Frustrating spins 1/2 on a polyhedron of 10 triangles and 4 quadrilaterals

All 11 sites have spin s = 1/2. H = Σ J Sᵢ·Sⱼ over 23 bonds:
J = 1 on 1–10, 3–4, 4–5, 4–6, 4–9, 6–7, 6–8, 6–10, 7–9, 8–9, 9–10, 10–11
J = −1 on 1–2, 2–3, 2–5, 2–11, 4–7, 8–10
J = x on 1–6, 3–9, 5–6, 7–8, 9–11
As x rises from 0, bound the first point x* at which the ground state's total spin changes.

Bounds are rounded outwards (lower ones down, upper ones up), and the intercepts and slopes of the states' lines are rounded up. Percentages come from the printed bounds.

Write H = A + xB. For x ≤ 0, Lieb–Mattis applies to the sublattices {1,2,3,5,6,9,11} and {4,7,8,10}, of spins 7×1/2 = 7/2 and 4×1/2 = 2, so S = 3/2. Let E be the lowest energy with S = 3/2, and F that of the other 5 sectors. Certified diagonalization (<0.1 s) gives, at x = 0:
S | multiplets | energy ≥ | slope ⟨B⟩ ≤
1/2 | 132 | −5.064 | 0.640
3/2 | 165 | −5.859 | 1.042
5/2 | 110 | −5.194 | 0.853
7/2 | 44 | −4.018 | 0.515
9/2 | 10 | −1.775 | 0.845
The one sector left out has energy ≥ 1.499.

Split B into solvable pieces, with S(…) summing spins:
  S₆·S(1,5) ≥ −(1/2)×(1 + 1) = −1; likewise S₉·S(3,11)
  S₇·S₈ ≥ −(1/2)×(1/2 + 1) = −0.75
So B ≥ −2×1 − 0.75 = −2.75. By Weyl, F ≥ −5.194 − 2.75x while E's state at x = 0 gives E ≤ −5.858 + 1.042x, so x* ≥ 0.664/3.792 ≥ 0.175.

E and F are concave, so they lie above their chords and below their states' lines ⟨A⟩ + x⟨B⟩. The spin holds while one of E's lines is under F's chords, and has changed once one of F's lines is under E's chords. A coarse scan first finds the spin changed at x = 1.5, so start there.
x = 1.5: E ≥ −5.616 with line −2.48 − 2.09x, and F ≥ −5.74 (S = 1/2) with line −1.885 − 2.569x.
  −5.858 + 1.042x minus F's chord is −0.664 at 0 and 1.445 at 1.5, so x* ≥ 1.5×0.664/2.109 ≥ 0.47.
  −1.885 − 2.569x minus E's chord is 3.974 at 0 and −0.1225 at 1.5, so x* ≤ 1.5×3.974/4.0965 ≤ 1.46.
x = 1: E ≥ −5.13 with line −5.195 + 0.066x, and F ≥ −4.79 (S = 5/2) with line −4.506 − 0.282x.
  [0, 1] is safe: at worst, where two of E's lines meet at 0.663/0.976, −5.150 < −4.920.
  −5.195 + 0.066x minus F's chord is −0.339 at 1 and 0.644 at 1.5, so x* ≥ 1 + 0.5×0.339/0.983 ≥ 1.17.
  −1.885 − 2.569x minus E's chord is 0.676 at 1 and −0.1225 at 1.5, so x* ≤ 1 + 0.5×0.676/0.7985 ≤ 1.43.
x = 1.3: E ≥ −5.271 with line −3.686 − 1.218x, and F ≥ −5.23 (S = 1/2) with line −1.95 − 2.522x.
  [1, 1.3] is safe: at worst, at 1.3, −5.269 < −5.230.
  −3.686 − 1.218x minus F's chord is −0.0394 at 1.3 and 0.227 at 1.5, so x* ≥ 1.3 + 0.2×0.0394/0.2664 ≥ 1.329.
  −1.95 − 2.522x minus E's chord is 0.0424 at 1.3 and −0.117 at 1.5, so x* ≤ 1.3 + 0.2×0.0424/0.1594 ≤ 1.354.
x = 1.37: E ≥ −5.3701 with line −3.142 − 1.6263x, and F ≥ −5.4071 (S = 1/2) with line −1.9256 − 2.5412x.
  −3.686 − 1.218x minus F's chord is −0.0394 at 1.3 and 0.05244 at 1.37, so x* ≥ 1.3 + 0.07×0.0394/0.09184 ≥ 1.3300.
  −1.9256 − 2.5412x minus E's chord is 0.04184 at 1.3 and −0.036944 at 1.37, so x* ≤ 1.3 + 0.07×0.04184/0.078784 ≤ 1.3372.
x = 1.335: E ≥ −5.3165 with line −3.4048 − 1.4319x, and F ≥ −5.3183 (S = 1/2) with line −1.9377 − 2.5322x.
  −3.4048 − 1.4319x minus F's chord is −0.03627 at 1.3 and 0.0019135 at 1.335, so x* ≥ 1.3 + 0.035×0.03627/0.0381835 ≥ 1.3332.
  −1.9377 − 2.5322x minus E's chord is 0.04144 at 1.3 and −0.001687 at 1.335, so x* ≤ 1.3 + 0.035×0.04144/0.043127 ≤ 1.3337.

So 1.3332 ≤ x* ≤ 1.3337. The width is 0.038% of the lower end, and Weyl's bound reached 13% of that end. To first order in x, S = 1/2 would cross at (−5.064 + 5.859)/(1.042 − 0.64) ≈ 1.98. Classical spins start to cant near 0.571. Further diagonalization finds a ground state with S = 1/2 at x = 1.34, 1.5, 2, 3, 5 and 10.